Quantum Max Cut on a Möbius ladder with 8 rungs, with weights

On 16 qubits, hᵢⱼ = (1 − SWAPᵢⱼ)/2 projects on a singlet. Bound the top eigenvalue λ of Σ w hᵢⱼ over the 24 edges:
w = 2 on 1–2, 1–16, 2–3, 3–4, 4–5, 5–6, 6–7, 7–8, 8–9, 9–10, 10–11, 11–12, 12–13, 13–14, 14–15, 15–16
w = 1 on 1–9, 2–10, 3–11, 4–12, 5–13, 6–14, 7–15, 8–16

Bounds are rounded outwards (lower ones down, upper ones up). Percentages come from the printed bounds, and the share of λ that the matching achieves is rounded down.

Any state's score bounds λ from below. A maximum cut, {1,3,5,7,10,12,14,16} | {2,4,6,8,9,11,13,15}, misses 1–16, 8–9, and scores 36/2 as a product state. Singlets on the matching 1–2, 3–4, 5–6, 7–8, 9–10, 11–12, 13–14, 15–16 leave 1/4 on the other edges, and score 16 + 24/4 = 22.

From above, a star of d edges has Σh ≤ (d+1)/2, so the positive parts of 2⟨h⟩ − 1 form a fractional matching. Its dual, yᵢ + yⱼ ≥ w with y = 3/2 on {2,4,6,8,10,12,14,16} and 1/2 on {1,3,5,7,9,11,13,15}, gives λ ≤ (40 + 16)/2 = 28.

Squares of Hermitian operators are nonnegative, and expand by h² = h and {hᵢⱼ, hᵢₖ} = (hᵢⱼ + hᵢₖ − hⱼₖ)/2. Images are under the 32 symmetries generated by (2 16)(3 15)(4 14)(5 13)(6 12)(7 11)(8 10) and (1 2 3 4 5 6 7 8 9 10 11 12 13 14 15 16).
  (5 − 3(h₁,₂ + h₁,₁₆) − h₁,₉)² = 25 − 15(h₁,₂ + h₁,₁₆) − 6h₁,₉ − 1.5(h₂,₉ + h₉,₁₆) − 4.5h₂,₁₆, weight 4, 16 images
  (7 − 4(h₁,₂ + h₁,₁₆) − 2h₁,₉)² = 49 − 28(h₁,₂ + h₁,₁₆) − 16h₁,₉ − 4(h₂,₉ + h₉,₁₆) − 8h₂,₁₆, weight 3, 16 images
The weighted sum is ≥ 0, with constant 16×4×25 + 16×3×49 = 3952. Dropping non-edges, each coefficient of −h should reach 144w:
  16 edges like 1–2: 2×4×15 + 2×3×28 = 288
  8 edges like 1–9: 2×4×6 + 2×3×16 = 144
So λ ≤ 3952/144 < 27.4445.

Diagonalization certifies 25.2328 ≤ λ ≤ 25.2329. Measured from the lower end, the stars are 11% off and these squares 8.8%. At level k of a hierarchy, a semidefinite program finds the best sum of squares of degree-k polynomials in Paulis or swaps:
  Pauli level 1 (8 moments): λ ≤ 38.1732, 51% off
  swap level 1 (220 moments, 0.2 s): λ ≤ 26.1263, 3.5% off
  Pauli level 2 (220 moments, 0.4 s): λ ≤ 25.5436, 1.2% off

Uncertified ⟨h⟩ at swap level 1 (in brackets, the top eigenstate), for one edge of each symmetry class: 0.68 (0.65) on 1–2, 0.54 (0.57) on 1–9.

Total spin 8 scores 0. For each lower total spin S, the top eigenvalue, and its bound from swap level 1 with ⟨hS²⟩ = S(S+1)⟨h⟩ imposed:
  S = 7, irrep [15,1], dimension 16 − 1 = 15: x/2 ≈ 4.848, where x⁴ − 24x³ + 200x² − 672x + 752 = 0; bound 5.241
  S = 6, irrep [14,2], dimension 120 − 16 = 104: 9.426; bound 10.407
  S = 5, irrep [13,3], dimension 560 − 120 = 440: 13.570; bound 15.114
  S = 4, irrep [12,4], dimension 1820 − 560 = 1260: 17.215; bound 18.998
  S = 3, irrep [11,5], dimension 4368 − 1820 = 2548: 20.299; bound 21.948
  S = 2, irrep [10,6], dimension 8008 − 4368 = 3640: 22.673; bound 24.143
  S = 1, irrep [9,7], dimension 11440 − 8008 = 3432: 24.336; bound 25.603
  S = 0, irrep [8,8], dimension 12870 − 11440 = 1430: 25.233; bound 26.121
Only S = 0 and 1 have bounds reaching λ.

By the printed squares alone, the matching achieves 22/27.4445 ≥ 80.1% of λ.